The lowest P° level of four bosons on a centre of charge 10: Temple's bound with correlated Gaussians

Four identical spinless bosons of unit mass and charge −1 move around a fixed charge Z = 10. In the continuum and in atomic units, H = Σᵢ(pᵢ²/2 − 10/rᵢ) + Σᵢ<ⱼ 1/rᵢⱼ. The sector P° has L = 1 and odd parity, with multiplets at E₁ ≤ E₂ ≤ …. Enclose E₁.

Bounds and ranges are rounded outwards (lower ends down, upper ends up), with c and η rounded up, and ρ − U down. The tables' gaps and shares come from the printed numbers.

Without repulsion P° begins with 1s³2p at −162.5; 1s³3p at −155.56. With hydrogenic orbitals of charge ζ, the repulsion in 1s³2p P° is, in Slater integrals, 3F⁰(1s,1s) + 3F⁰(1s,2p) + G¹(1s,2p) = (15/8 + 59/81 + 112/2187)ζ ≤ 2.6547ζ. So E₁ ≤ (13/8)(ζ² − 20ζ) + 2.6547ζ, or −137.037 at ζ = 9.18. Temple's inequality needs a proved ρ ≤ E₂ above the trial energy U, and −155.56 falls 19 short of this one. Bazley's inequality 1/r₁₂ ≥ P(P r₁₂ P)⁻¹P gives solvable Hamiltonians below H, where P projects on pairs from a set of hydrogenic and compact Slater-type orbitals. All omitted orbitals of each l are lowered to the first of them (marked ≥) and feel no repulsion, so the lowest state that uses one is infinitely degenerate, and caps every bound.
orbitals | states | cap (core + omitted orbitals) | E₁ ≥ | E₂ ≥
no repulsion | – | – | −162.5 | −155.56
1s, 2p–3p | 8 | S + ≥4p at −139.35 | −142.76 | −139.35
1s, 2p–3p + 2 compact | 48 | S + ≥4p at −136.67 | −140.03 | −136.67
1s, 2p–4p + 2 compact | 96 | S + ≥5p at −135.53 | −139.99 | −136.41
1s, 2p–4p + 9 compact | 1998 | S + ≥5p at −134.46 | −138.65 | −135.25
1s, 2p–4p + 25 compact | 49356 | S + ≥5p at −134.27 | −138.31 | −134.99
We take ρ = −134.99.

Let ψ be a normalized sum of Gaussians exp(−Σ aᵢⱼ rᵢ·rⱼ) times one component of a vector u, with u linear in the rᵢ, projected on P°. Put U = ⟨H⟩, R = (H − U)ψ and σ = ‖R‖. No spectrum lies between E₁ and ρ, so ⟨(H − E₁)(H − ρ)⟩ ≥ 0, which is Temple's E₁ ≥ U − σ²/(ρ − U). Gaussians lack cusps, so it can pay to discount R at high momenta. Inserting a weight 1/(H + c) > 0 replaces σ² by (ρ + c)⟨R,(H + c)⁻¹R⟩. Split H into kinetic and potential energy, T + V. In this sector H ≥ −138.31, so a dilation gives 0.87T + V ≥ −138.31/0.87. Hence H + c ≥ 0.13(T + 40) for c = 164.2 ≥ 0.13 × 40 + 138.31/0.87. As (ρ + c)/0.13 ≤ 225, the weighted bound is E₁ ≥ U − 225η/(ρ − U), for any η ≥ ⟨R,(T + 40)⁻¹R⟩. In ball arithmetic, with gaps relative to a binding energy of about 6.01:
Gaussians | U | ρ − U | σ² | Temple | η | weighted | its gap | seconds
1 | −127.67 | not positive | 8170 | no bound | 8.87 | no bound | – | 0.03
8 | −137.81 | 2.82 | 2470 | −1014 | 0.195 | −153.4 | 259% | 0.5
30 | −138.047 | 3.05 | 764 | −389 | 0.0131 | −139.014 | 16% | 4.1
80 | −138.06058 | 3.07 | 256 | −221.5 | 8.74×10⁻⁴ | −138.1247 | 1.1% | 18
200 | −138.061411 | 3.07 | 63.4 | −158.8 | 5.91×10⁻⁵ | −138.06575 | 0.072% | 96
450 | −138.061455 | 3.07 | 18.6 | −144.13 | 1.16×10⁻⁵ | −138.062306 | 0.014% | 380

To get η, use 1/(T + 40) ≤ 2.61 Σ t·exp(−tT) over t = 0.01, 0.001, …. For three of the bases, here is ⟨R,exp(−tT)R⟩ with its rounded share of the sum. At all smaller t it's replaced by σ².
t | eight Gaussians | 80 Gaussians | 450 Gaussians
0.01 | 1.39 (19%) | 0.00375 (11%) | 5.93×10⁻⁵ (13%)
0.001 | 29.7 (40%) | 0.112 (33%) | 0.00184 (42%)
10⁻⁴ | 193 (26%) | 1.02 (30%) | 0.0116 (26%)
10⁻⁵ | 873 (12%) | 5.17 (15%) | 0.0423 (9.6%)
10⁻⁶ | – | 20.0 (6.0%) | 0.138 (3.1%)
10⁻⁷ | – | 84.8 (2.5%) | 0.483 (1.1%)
the rest | 2470 (3.7%) | 256 (0.85%) | 18.6 (4.7%)

The last bound loses 225 × 1.16×10⁻⁵/3.07 = 8.50×10⁻⁴, where Temple's loses 18.6/3.07 = 6.06. Down the ladder the residual's effective kinetic energy σ²/η runs 920, 13000, 58000, 290000, 1.1×10⁶, 1.6×10⁶, against ⟨T⟩ ≈ 138. The earlier U lie 1.2, 1.3, 1.1, 1.0 and 0.74 times their η above the last U, whereas the bound has to allow for an error of 73.3η. The weighted bound first beats the comparison's −138.31 at 80 Gaussians. With ρ = −155.56 or −139.35 there would be no bound. Choosing the share of T and c afresh, the last gap would be 0.029% with ρ = −136.67, 0.025% with ρ = −136.41, 0.015% with ρ = −135.25 and 0.013% if ρ reached −134.74, a separate upper bound on E₂.

Thus −138.062306 ≤ E₁ ≤ −138.061455, with the lower bound from the weighted column at 450 Gaussians. The P° continuum starts at the lowest S level of three bosons, which a separate calculation puts in [−132.05327, −132.05324]. So E₁ is bound by 6.00818 to 6.00907. By Eckart, at most (U − E₁)/(ρ − E₁) ≤ 8.51×10⁻⁴/3.07 ≤ 2.8×10⁻⁴ of ψ's weight is in other levels. Uncertified, ψ has ⟨rᵢ⟩ = 0.3044, ⟨rᵢⱼ⟩ = 0.4919, ⟨1/rᵢ⟩ = 7.4623 and ⟨1/rᵢⱼ⟩ = 3.728, so ⟨V⟩ = −40 × 7.4623 + 6 × 3.728 ≈ −276.1.

The same method at other charges:
Z | ρ without repulsion | ρ with Bazley's | Gaussians | U | η | weighted
4 | −24.8889 | −17.4359 | 450 | −17.4237862 | 3.70×10⁻⁶ | no bound
6 | −56 | −44.157 | 450 | −44.6517020 | 5.39×10⁻⁶ | −44.652357
18 | −504 | −466.02 | 450 | −480.840968 | 3.65×10⁻⁵ | −480.84273